Ten strictly correlated electrons in a dome-shaped cloud

In continuous three-dimensional space, ten electrons have a density ρ ∝ (1 − r²/4)^(3/2) for r < 2. Pairs at distance d repel with w = exp(−d/5)/d. V is the least mean repulsion of any plan, a joint distribution of the 10 positions with density ρ.

Bounds on V are rounded outwards (lower ones down, upper ones up), and percentages come from the printed numbers unless stated otherwise.

A first bound uses only ∫r²ρ = 10·1.5 = 15. As Σ_{i<j} d² = 10Σ|r_i|² − |Σr_i|², the mean d² of the 45 pairs is at most (2/9)·15 ≈ 3.33, and since w is falling and convex in d², V is at least 45 times w at that d²: V ≥ 17.1.

Upper bounds. The mean number N(r) within r is 1, 2, … at r = 0.637, 0.820, 0.959, 1.08, 1.19, 1.29, 1.40, 1.52, 1.65. Cut ρ into 2000 thin shells of equal weight, deal them into 200 equally likely configurations, optimize each one's angles and rotate it at random. Placing electrons at N(r) = t, 1 + t, 2 + t, … for 0 < t < 1 gives V ≤ 20.2779, the zigzag t, 2 − t, 2 + t, 4 − t, 4 + t, … gives 20.2272, and annealing the deal gives 20.2124 (14 s).

Lower bounds. Suppose w ≥ g = u(r) + u(r′) + Σ_{l≤L} K_l(r, r′) P_l(cos θ) at all radii and mutual angles θ, where each kernel K_l is positive semidefinite. Summed over all pairs and self-pairs, its term is a sum of squared multipole moments, which average at least those of ρ (zero for l > 0). So V ≥ 9∫ρu + ½∬ρρK₀ − ½Σ∫ρK_l(r, r). A semidefinite program finds g in 18 radial splines, and interval arithmetic checks it everywhere, lowering it slightly where needed. Gaps to the best plan are relative to its repulsion:
L | unknowns | V ≥ | gap | time | g at r = r′ = 1.2
0 | 171 | 13.2009 | 35% | 4 s | 0.258
1 | 342 | 18.8720 | 6.6% | 9 s | 0.417 + 0.235 cos θ
2 | 513 | 19.9117 | 1.5% | 8 s | 0.468 + 0.314 cos θ + 0.103 P₂
3 | 684 | 20.1897 | 0.11% | 6 s | 0.500 + 0.369 cos θ + 0.168 P₂ + 0.049 P₃
4 | 855 | no gain | 0.11% | 7 s | 0.500 + 0.369 cos θ + 0.168 P₂ + 0.050 P₃
Terms of g under 0.0005 in size are left out.

So 20.1897 ≤ V ≤ 20.2124. What follows is uncertified. In the best plan, multipole fluctuations account for 3% of the unrounded gap (l = 0), 6% (l = 1), 11% (l = 2) and 13% (l = 3). The rest is any other l, w − g on the plan's pairs, and discretization.

The bound's derivative approximates the Kantorovich potential v = δV/δρ; a trap −v would balance the repulsion. The last three columns are averages over the best plan, for an electron at r and for the count within r:
r | N(r) | ρ | v − v(1.8) | outward force | distance to nearest neighbour | count's variance
0.36 | 0.19 | 0.96 | 3.19 | 1.4 | 1.1 | 0.15
0.53 | 0.59 | 0.91 | 2.92 | 1.9 | 1.1 | 0.24
0.75 | 1.57 | 0.81 | 2.46 | 2.4 | 1.1 | 0.52
0.9 | 2.55 | 0.72 | 2.09 | 2.5 | 1.1 | 0.69
1 | 3.33 | 0.66 | 1.84 | 2.6 | 1.2 | 0.91
1.1 | 4.20 | 0.59 | 1.58 | 2.5 | 1.2 | 0.96
1.2 | 5.12 | 0.52 | 1.33 | 2.5 | 1.2 | 0.16
1.3 | 6.06 | 0.44 | 1.08 | 2.4 | 1.2 | 1.24
1.5 | 7.87 | 0.29 | 0.610 | 2.2 | 1.3 | 0.98
1.6 | 8.64 | 0.22 | 0.394 | 2.1 | 1.4 | 0.52
1.7 | 9.26 | 0.15 | 0.191 | 2.0 | 1.5 | 0.19
1.8 | 9.70 | 0.084 | 0 | 1.8 | 1.6 | 0.21

How closely the rounded series for g follow w at r = r′ = 1.2:
θ | w | L = 1 | L = 2 | L = 3
15° | 2.998 | 0.644 | 0.864 | 1.047
30° | 1.422 | 0.621 | 0.804 | 0.940
45° | 0.906 | 0.583 | 0.716 | 0.794
60° | 0.656 | 0.535 | 0.612 | 0.642
75° | 0.511 | 0.478 | 0.508 | 0.511
90° | 0.420 | 0.417 | 0.417 | 0.416
105° | 0.359 | 0.356 | 0.346 | 0.354
120° | 0.317 | 0.300 | 0.298 | 0.316
150° | 0.271 | 0.213 | 0.260 | 0.270
180° | 0.258 | 0.182 | 0.257 | 0.250

Each program's dual is a relaxed pair distribution. In any plan 10 + 2⟨Σ_{i<j} P_l(cos θ)⟩ is a mean square, but these distributions need to keep it nonnegative only for l ≤ L:
l | L = 1 | L = 2 | L = 3 | plan
1 | 0.2 | 0.2 | 0.1 | 0.1
2 | −31 | 0.6 | 0.8 | 0.6
3 | 23 | −24 | 0.3 | 0.2
4 | 36 | 47 | 1.9 | 0.6
5 | −4 | 2.6 | 29 | 26
6 | −6 | 23 | 13 | 18

Some of the plan's configurations, as radii and angles from the outermost, with their repulsion before rounding:
1.9 at 0°, 1.4 at 124°, 1.4 at 124°, 1.4 at 123°, 1.4 at 123°, 1.0 at 64°, 0.99 at 63°, 0.98 at 62°, 0.97 at 62°, 0.29 at 179°: repulsion 20.3
1.7 at 0°, 1.4 at 122°, 1.4 at 122°, 1.4 at 121°, 1.4 at 122°, 0.94 at 65°, 0.93 at 65°, 0.92 at 64°, 0.92 at 64°, 0.42 at 180°: repulsion 20.2
1.7 at 0°, 1.5 at 120°, 1.5 at 120°, 1.5 at 120°, 1.4 at 120°, 0.96 at 67°, 0.95 at 66°, 0.85 at 64°, 0.84 at 64°, 0.50 at 178°: repulsion 20.2
1.7 at 0°, 1.6 at 119°, 1.6 at 107°, 1.3 at 120°, 1.2 at 127°, 1.1 at 68°, 1.1 at 67°, 0.80 at 64°, 0.68 at 54°, 0.56 at 158°: repulsion 20.2
1.7 at 0°, 1.6 at 115°, 1.6 at 106°, 1.2 at 122°, 1.2 at 127°, 1.2 at 68°, 1.1 at 68°, 0.74 at 62°, 0.67 at 56°, 0.61 at 155°: repulsion 20.2